Temple and Schur bounds for Cu₄ as a cubane

All 4 sites are Cu²⁺ (s = 1/2). H = Σ J Sᵢ·Sⱼ over 6 bonds (model values, cm⁻¹):
J = 50 on 1–4
J = 40 on 1–3, 2–3, 3–4
J = 36 on 1–2
J = 35 on 2–4
Bound E(S), the lowest energy of total spin S, and find the ground state's spin.

Bounds are rounded outwards (lower ones down, upper ones up), and the terms of Schur's sum are rounded up. Errors and differences come from the printed numbers.

With S(…) summing spins, H is H₀ = 50 S₁·S₄ + 35 S(1,4)·S₂ + 40 S(1,2,4)·S₃ plus V = S₁·S₂. If S(1,4) and S(1,2,4) have spins a and b, H₀ has Kambe's levels ε = 7.5 a(a+1) − 2.5 b(b+1) + 20 S(S+1) − 65.625. Also S₁·S₂ ≥ −(1/2)×(1/2 + 1) = −0.75.

By Weyl, a sector's nth level is at least its nth ε − 0.75; ρ is this bound for n = 2. Its first Kambe state has ⟨H⟩ = η ≥ E, where each bond of V adds J × projection factors × the dot product of the groups it joins. V's squared elements w to other states follow from 6j symbols, and only nonzero ones are listed. Temple gives E ≥ η − Σw/(ρ − η) if η < ρ. The Schur complement gives E ≥ L if L < ρ and Σ w/(ε − 0.75 − L) ≤ η − L.

S = 1, 3 multiplets: (a, b) = (0, 1/2) at ε = −27.5, (1, 3/2) at −20, (1, 1/2) at −12.5.
  η = −27.5 + 0 = −27.5, and ρ = −20.75.
  To (1, 1/2) at −12.5: w = 3/16 = 0.1875
  Temple: E ≥ −27.5 − 0.1875/6.75 ≥ −27.5278.
  Schur: L = −27.51315 works, as 0.1875/14.26315 ≤ 0.013146 ≤ 0.01315.

S = 0, 2 multiplets: (a, b) = (0, 1/2) at ε = −67.5, (1, 1/2) at −52.5.
  η = −67.5 + 0 = −67.5, and ρ = −53.25.
  To (1, 1/2) at −52.5: w = 3/16 = 0.1875
  Temple: E ≥ −67.5 − 0.1875/14.25 ≥ −67.5132.
  Schur: L = −67.5132 works, as 0.1875/14.2632 ≤ 0.01315 ≤ 0.0132.

Diagonalization certifies −27.51292 ≤ E(1) ≤ −27.51291. Errors from that upper end, relative to η − E ≈ −27.5 + 27.51291 = 0.01291, with Schur and Ritz keeping the lowest Kambe states exactly:
  Weyl: ≥ −28.25 (5709%)
  Temple: ≥ −27.5278 (115%)
  1 to 2 states: ≥ −27.51315 (1.9%), ≤ −27.5 (100%)

For other spins Weyl gives E(2) ≥ 59.25 from (1, 3/2). So S = 0 is lowest, by between −27.51292 + 67.5 = 39.98708 and −27.51291 + 67.5132 = 40.00029 cm⁻¹.